Anticommutation bounds for Ising bonds with mixed axes in a field on a square antiprism

With Pauli matrices X, Y, Z on 8 sites, H is the sum of
XᵢXⱼ on i–j = 1–4, 3–8, 4–5, 4–8, 7–8
3ZᵢZⱼ on i–j = 1–6, 2–3, 2–7, 3–4, 5–6, 5–8
YᵢYⱼ on i–j = 1–2, 1–5, 2–6, 3–7, 6–7
−Zᵢ on every site
Bound its lowest eigenvalue E₀.

Bounds, including those on the stars' eigenvalues, are rounded outwards (lower ones down, upper ones up). Percentages come from the printed bounds.

The 24 terms alone give E₀ ≥ −18×1 − 6×3 = −36. If strings P anticommute in pairs, (Σ cP)² = Σ c². Split H into such groups, and add up their minima:
  X₁X₄ + 3Z₁Z₆ + Y₁Y₂ ≥ −√11
  X₃X₈ + 3Z₂Z₃ + Y₃Y₇ ≥ −√11
  X₄X₅ + 3Z₅Z₈ + Y₁Y₅ ≥ −√11
  X₄X₈ + 3Z₃Z₄ ≥ −√10
  X₇X₈ + 3Z₂Z₇ + Y₆Y₇ ≥ −√11
  3Z₅Z₆ + Y₂Y₆ ≥ −√10
  the 8 terms left, one by one, ≥ −8
So E₀ ≥ −4×√11 − 2×√10 − 8×1 ≥ −27.592.

Halving some terms between two groups does better:
  0.5X₁X₄ + 3Z₁Z₆ + 0.5Y₁Y₂ ≥ −√9.5
  0.5X₁X₄ + 0.5Y₁Y₂ − Z₁ ≥ −√1.5
  0.5X₃X₈ + 3Z₂Z₃ + 0.5Y₃Y₇ ≥ −√9.5
  0.5X₃X₈ + 3Z₃Z₄ + 0.5Y₃Y₇ ≥ −√9.5
  0.5X₄X₅ + 3Z₅Z₆ + 0.5Y₁Y₅ ≥ −√9.5
  0.5X₄X₅ + 3Z₅Z₈ + 0.5Y₁Y₅ ≥ −√9.5
  0.5X₄X₈ − Z₄ ≥ −√1.25
  0.5X₄X₈ − Z₈ ≥ −√1.25
  0.5X₇X₈ + 3Z₂Z₇ + 0.5Y₆Y₇ ≥ −√9.5
  0.5X₇X₈ + 0.5Y₆Y₇ − Z₇ ≥ −√1.5
  0.5Y₂Y₆ − Z₂ ≥ −√1.25
  0.5Y₂Y₆ − Z₆ ≥ −√1.25
  −Z₃ ≥ −1
  −Z₅ ≥ −1
So E₀ ≥ −6×√9.5 − 2×√1.5 − 4×√1.25 − 2×1 ≥ −27.415.

Or split H into stars, each with the field on a site and half of each of its bonds. Their lowest eigenvalues are at least −2.739 for {1,7}, −4.124 for {2,6}, −4.063 for {3,5} and −2.916 for {4,8}, so E₀ ≥ −27.684.

From above, take a stabilizer state with Z₁ = Z₃ = Z₅ = Z₇ = +1 and Z₁Z₆ = Z₂Z₃ = Z₃Z₄ = Z₅Z₈ = −1. Then Z₂Z₇ = Z₂Z₃·Z₃·Z₇ = −1, Z₅Z₆ = Z₁Z₆·Z₁·Z₅ = −1, Z₂ = Z₂Z₃·Z₃ = −1 (frustrated), Z₄ = Z₃Z₄·Z₃ = −1 (frustrated), Z₆ = Z₁Z₆·Z₁ = −1 (frustrated) and Z₈ = Z₅Z₈·Z₅ = −1 (frustrated). The other 10 terms average 0, as each anticommutes with one of these (X₁X₄ with Z₁, X₃X₈ with Z₃, X₄X₅ with Z₅, X₄X₈ with Z₃Z₄, X₇X₈ with Z₇, Y₁Y₂ with Z₁, Y₁Y₅ with Z₁, Y₂Y₆ with Z₁Z₆, …). So E₀ ≤ −6×3 − 4×1 + 4×1 = −18.

Diagonalization certifies −18.70959 ≤ E₀ ≤ −18.70958. Relative to that upper bound, the groups are 47% off, the stars 48% and the stabilizer state 3.8%. A moment bound minimizes ⟨H⟩ requiring only ⟨O†O⟩ ≥ 0, for O in the span of 1 and:
  the 24 single Paulis (52 moments after symmetry): E₀ ≥ −28.295, 51% off
  the 24 terms, knowing only which anticommute (Lovász): E₀ ≥ −27.107, 45% off
  the terms, with their true products (117 moments): E₀ ≥ −19.866, 6.2% off
  + all strings on a site or bond (926 moments, 0.7 s): E₀ ≥ −18.999, 1.5% off
  + products of touching terms (1230 moments, 2 s): E₀ ≥ −18.740, 0.16% off
  + products of any two terms (2532 moments, 14 s): E₀ ≥ −18.70959, <0.001% off

Uncertified means of each type of term:
term | Lovász | last relaxation | a ground state
XX | −0.217 | −0.175 | −0.175
ZZ | −0.959 | −0.951 | −0.951
YY | −0.217 | −0.126 | −0.126
Z | 0.960 | 0.011 | 0.011